Temple's bound for an excited level of HeH₅⁶⁺ as a piece of the body-centred cubic lattice

Nuclei 1–6, of charges 1, 1, 2, 1, 1, 1, are fixed at (0,2,1), (1,1,0), (1,1,2), (2,0,1), (2,2,1) and (2,2,3), in units of 3/√3. An electron in ℝ³, at distances r₁, …, r₆ from them, has H = −½Δ − 1/r₁ − 1/r₂ − 2/r₃ − 1/r₄ − 1/r₅ − 1/r₆ in atomic units. We enclose the lowest level E that transforms like x−y under Cs, about the centroid, from a trial function's mean ⟨H⟩ and variance σ².

Bounds are rounded outwards (lower ones down, upper ones up), and gaps come from the printed numbers. Each basis's ⟨H⟩ and Eckart's numerator are rounded up, and ρ and Eckart's denominator down.

The point group Cs makes the sites within {1,4} equivalent. The distances, which the sums use unrounded, are
site | to 1 | to 2 | to 3 | to 4 | to 5 | to 6 | others' charge/distance, summed
1 | 0 | 3 | 3 | 4.90 | 3.46 | 4.90 | 1.70
2 | 3 | 0 | 3.46 | 3 | 3 | 5.74 | 1.75
3 | 3 | 3.46 | 0 | 3 | 3 | 3 | 1.62
5 | 3.46 | 3 | 3 | 3.46 | 0 | 3.46 | 1.87
6 | 4.90 | 5.74 | 3 | 4.90 | 3.46 | 0 | 1.54

All trial functions below have E's symmetry. If ρ is at most the next level of that symmetry, then ⟨(H−E)(H−ρ)⟩ ≥ 0, so E ≥ ⟨H⟩ − σ²/(ρ − ⟨H⟩) once ⟨H⟩ < ρ. Birman–Schwinger with N Sturmian shells on each of the 6 sites and a bounded tail certifies these floors under the first three such levels:
N | lowest | second | third | time
2 | −4.51 | −3.57 | −3.18 | 20 ms
4 | −2.57 | −2.15 | −1.82 | 20 ms
6 | −2.34 | −1.86 | −1.66 | 80 ms
8 | −2.31 | −1.82 | −1.65 | 0.3 s
11 | −2.297 | −1.805 | −1.641 | 2.3 s
So take ρ = −1.81.

As a first trial function u, add up
2e^(−0.12rᵢ²) + 10e^(−0.6rᵢ²) + 5e^(−4rᵢ²) for i = 1, and its negative for i = 4.
With T = −½Δ and V = T − H, normalized u has ⟨T⟩ = 0.679, ⟨V⟩ = 2.795, ‖Tu‖² = 1.274, 2⟨Tu,Vu⟩ = 5.451 and ⟨V²⟩ = 9.035. So ⟨H⟩ is in [−2.117, −2.116] and σ² = ‖Hu‖² − ⟨H⟩² ≈ 1.274 − 5.451 + 9.035 − 4.478, from unrounded integrals, is at most 0.381, which gives E ≥ −2.117 − 0.381/0.306 ≥ −3.37.

Now give each site Gaussians with exponents 0.012×2.5ʲ, j = 0–32 for s, 0–16 for p, 0–7 for d and 2–5 for f, and keep their combinations of that symmetry; the interval integrals take 15 s. Temple uses the Ritz vector, and Lehmann's bound is Temple's maximized over the basis, which grows in j or in angular momentum, whichever gives the smaller σ². The split is the percentage of σ² within 0.1 of a site, from 0.1 to 1, and beyond 1 (uncertified).
basis | size | ⟨H⟩ | σ² ≤ | split | Temple | Lehmann | its gap/(−E)
s, j≤4 | 5 | −2.098 | 0.456 | 29/46/25 | −3.69 | −3.53 | 62%
sp, j≤4 | 40 | −2.250 | 0.268 | 33/52/15 | −2.86 | −2.64 | 17%
sp, j≤7 | 64 | −2.278 | 0.166 | 73/14/13 | −2.64 | −2.45 | 7.5%
sp, j≤11 | 96 | −2.2794 | 0.0546 | 51/10/39 | −2.396 | −2.367 | 3.8%
spd, j≤11 | 200 | −2.2908 | 0.0277 | 93/2/5 | −2.349 | −2.312 | 0.93%
spd, j≤16 | 240 | −2.29080 | 0.00441 | 61/6/33 | −2.3000 | −2.2983 | 0.33%
spd, j≤21 | 245 | −2.29080 | 0.00210 | 18/13/69 | −2.2952 | −2.2942 | 0.15%
spdf, j≤21 | 321 | −2.291228 | 0.000359 | 77/3/20 | −2.29198 | −2.29193 | 0.031%
spdf, j≤26 | 326 | −2.291228 | 0.000113 | 27/8/65 | −2.29147 | −2.29144 | 0.0093%
spdf, j≤32 | 332 | −2.291228 | 8.72×10⁻⁵ | 5/11/84 | −2.29141 | −2.29139 | 0.0071%
In the last row Temple's bound is 8.72×10⁻⁵/0.481 ≈ 0.00018 under ⟨H⟩, and beats the Sturmian floor −2.297.

Raising the top exponent from 286 to 27940 divides σ² by 6.3 and lifts Temple's bound by 0.049, while the unrounded ⟨H⟩ moves by 4×10⁻⁶. In the row spd, j≤11, Lehmann's vector cuts Temple's error, measured from −2.291228, 2.8-fold although only 57% of it is the wanted state; 43% is the last row's second Ritz state, at −1.80.

Leaving out some of the 332 functions moves the two unrounded bounds as follows:
left out | ⟨H⟩ rises by | Lehmann falls by
j>11 | 3.4×10⁻⁶ | 0.014
exponents up to 0.03 | 2.0×10⁻⁷ | 9.7×10⁻⁷
p | 0.011 | 0.023
d | 0.0073 | 0.019
f | 0.00042 | 0.0023
those on {1,4} | 0.048 | 0.055
those on {2} | 0.00018 | 0.0011
those on {3} | 0.0087 | 0.0080
those on {5} | 0.00033 | 0.0018
those on {6} | 3.6×10⁻⁵ | 0.00015

The second level's floor from N = 2, −3.57, is under E itself and can't serve as ρ. With ρ = −2.15 from N = 4, Temple's last gap would be 0.00062 in place of 0.00018. Lehmann's method with two levels under ρ = −1.65 gives E ≥ −2.29135. Its floor for the second level of this symmetry, with the second Ritz value, puts that level in [−1.80048, −1.79966], which is [0.49074, 0.49169] above E. By Eckart's inequality, at most (⟨H⟩ − E)/(ρ − E) ≤ 0.00013/0.481 ≤ 0.00028 of the last Ritz vector's squared norm lies outside the true state. Altogether −2.29135 ≤ E ≤ −2.291228.